Four estimates tested against bounds for hard-core bosons on an open chain of five sites

The bonds ⟨ij⟩ are 1–2, 2–3, 3–4, 4–5. N bosons, at most one to a site, have H = Σ [V nᵢnⱼ − t(bᵢ†bⱼ + bⱼ†bᵢ)]. On which side of the lowest eigenvalue E₀ do the usual estimates from three moments of a state φ fall?
  (a) N = 2; t = 1; V = −1 on 1–2, 4–5 and 2 elsewhere; φ is built from a configuration of lowest energy
  (b) N = 2; t = 2 on 1–2, 4–5 and 1 elsewhere; V = 1; φ is spread over all configurations
  (c) N = 2; t = 1 on 1–2, 4–5 and 2 elsewhere; V = −1; φ is spread over all configurations

Bounds are rounded outwards (lower ones down, upper ones up), while estimates and Ritz values are rounded to the nearest. Percentages come from the rounded numbers as printed.

(a) No off-diagonal element is positive, so by Perron–Frobenius some ground state is nonnegative and has every symmetry. Up to the site permutation (1 5)(2 4), the amplitudes (with their weights) are ψ₁ on 11000 (2), ψ₂ on 10100 (2), ψ₃ on 10010 (2), ψ₄ on 10001 (1), ψ₅ on 01100 (2), ψ₆ on 01010 (1). The weight w counts the configurations that share an amplitude. H is symmetric for the squared norm Σ wψ², and ⟨H⟩ = Σ wψ(Hψ)/Σ wψ². On the amplitudes, H acts as
  (Hψ)₁ = −ψ₁ − ψ₂
  (Hψ)₂ = −ψ₁ − ψ₃ − ψ₅
  (Hψ)₃ = −ψ₂ − ψ₄ − ψ₆
  (Hψ)₄ = −2ψ₃
  (Hψ)₅ = −ψ₂ + 2ψ₅ − ψ₆
  (Hψ)₆ = −2ψ₃ − 2ψ₅

φ = (1, 0, 0, 0, 0, 0) has Hφ = (−1, −1, 0, 0, 0, 0) and H²φ = (2, 1, 1, 0, 1, 0). Its means of H, H² and H³ are −2/2, 4/2, −6/2, so its energy is η = −1, with variance σ² = 1 and third central moment κ = 1. In the span of φ and Hφ, the Ritz values are η + y ± √(y² + σ²) with y = κ/(2σ²), here −1/2 ± √(1/4 + 1) ≈ −1.618, 0.618, and φ's squared overlap with the lower state is p = [1 + y/√(y² + σ²)]/2 ≈ 0.724.

For any positive ψ, the lowest level is a weighted average of the entry-by-entry ratios Hψ/ψ, as the overlap of ψ with that nonnegative ground state shows. So the least ratio is a lower bound (Barta), while ⟨H⟩ is an upper bound. ψ = (24, 38, 53, 41, 21, 58) gives Hψ = (−62, −98, −137, −106, −54, −148), with ratios of about −2.58, −2.58, −2.58, −2.59, −2.57, −2.55. The least gives E₀ ≥ −106/41 ≥ −2.5854, and ⟨H⟩ = (−2976 − 7448 − 14522 − 4346 − 2268 − 8584)/(1152 + 2888 + 5618 + 1681 + 882 + 3364) ≤ −2.5758.

Hence −2.5854 ≤ E₀ ≤ −2.5758, a gap of 0.61% of the trial energy's depth below the best unsymmetrized configuration (at −1). Numerically (uncertified) E₀ ≈ −2.57588, so the lower bound has over 99% of the slack.

Set against that enclosure, the estimates from φ (with the Ritz values and p unrounded) are
  Weinstein, η − σ: −2.000, above E₀
  Temple, η − σ²/(β − η) with the upper Ritz value for β: −1.618, above E₀
  Davidson, which multiplies the lower Ritz value's gain on η by 2 − p: −1.789, above E₀
  connected moments, η − σ⁴/κ: −2.000, above E₀
Temple's formula has returned the lower Ritz value, an upper bound: it needs a β that is at most the second level. Weinstein's interval η ± σ always holds some level, but here not the lowest.

(b) Now
  (Hψ)₁ = ψ₁ − ψ₂
  (Hψ)₂ = −ψ₁ − ψ₃ − 2ψ₅
  (Hψ)₃ = −ψ₂ − 2ψ₄ − 2ψ₆
  (Hψ)₄ = −4ψ₃
  (Hψ)₅ = −2ψ₂ + ψ₅ − ψ₆
  (Hψ)₆ = −4ψ₃ − 2ψ₅

φ = (1, 1, 1, 1, 1, 1) has Hφ = (0, −4, −5, −4, −2, −6) and H²φ = (4, 9, 24, 20, 12, 24). Its means of H, H² and H³ are −32/10, 142/10, −584/10, so η = −16/5, with σ² = 99/25 and κ = 1548/125. The Ritz values are −18/11 ± √(7396/3025 + 99/25) ≈ −4.167, 0.894, and p ≈ 0.809.

ψ = (5, 23, 56, 51, 20, 60) gives Hψ = (−18, −101, −245, −224, −86, −264), with ratios of about −3.6, −4.39, −4.375, −4.39, −4.3, −4.4. The least gives E₀ ≥ −22/5 = −4.4, and ⟨H⟩ = (−180 − 4646 − 27440 − 11424 − 3440 − 15840)/(50 + 1058 + 6272 + 2601 + 800 + 3600) ≤ −4.3786.

Hence −4.4 ≤ E₀ ≤ −4.3786, a gap of 0.49% of the trial energy's depth below the best unsymmetrized configuration (at 0). Numerically E₀ ≈ −4.3792, so the lower bound has 97% of the slack.

Set against that enclosure, the estimates from φ (with the Ritz values and p unrounded) are
  Weinstein: −5.190, below E₀
  Temple: −4.167, above E₀
  Davidson: −4.352, above E₀
  connected moments: −4.466, below E₀

(c) Now
  (Hψ)₁ = −ψ₁ − 2ψ₂
  (Hψ)₂ = −2ψ₁ − 2ψ₃ − ψ₅
  (Hψ)₃ = −2ψ₂ − ψ₄ − ψ₆
  (Hψ)₄ = −2ψ₃
  (Hψ)₅ = −ψ₂ − ψ₅ − 2ψ₆
  (Hψ)₆ = −2ψ₃ − 4ψ₅

φ = (1, 1, 1, 1, 1, 1) has Hφ = (−3, −5, −4, −2, −4, −6) and H²φ = (13, 18, 18, 8, 21, 24). Its means of H, H² and H³ are −40/10, 172/10, −730/10, so η = −4, with σ² = 6/5 and κ = 27/5. The Ritz values are −7/4 ± √(81/16 + 6/5) ≈ −4.252, 0.752, and p ≈ 0.950.

ψ = (18, 30, 28, 13, 38, 48) gives Hψ = (−78, −130, −121, −56, −164, −208), with ratios of about −4.33, −4.33, −4.32, −4.31, −4.32, −4.33. The least gives E₀ ≥ −13/3 ≥ −4.3334, and ⟨H⟩ = (−2808 − 7800 − 6776 − 728 − 12464 − 9984)/(648 + 1800 + 1568 + 169 + 2888 + 2304) ≤ −4.3254.

Hence −4.3334 ≤ E₀ ≤ −4.3254, a gap of 0.24% of the trial energy's depth below the best unsymmetrized configuration (at −1). Numerically E₀ ≈ −4.32549, so the lower bound has 99% of the slack.

Set against that enclosure, the estimates from φ (with the Ritz values and p unrounded) are
  Weinstein: −5.095, below E₀
  Temple: −4.252, above E₀
  Davidson: −4.265, above E₀
  connected moments: −4.267, above E₀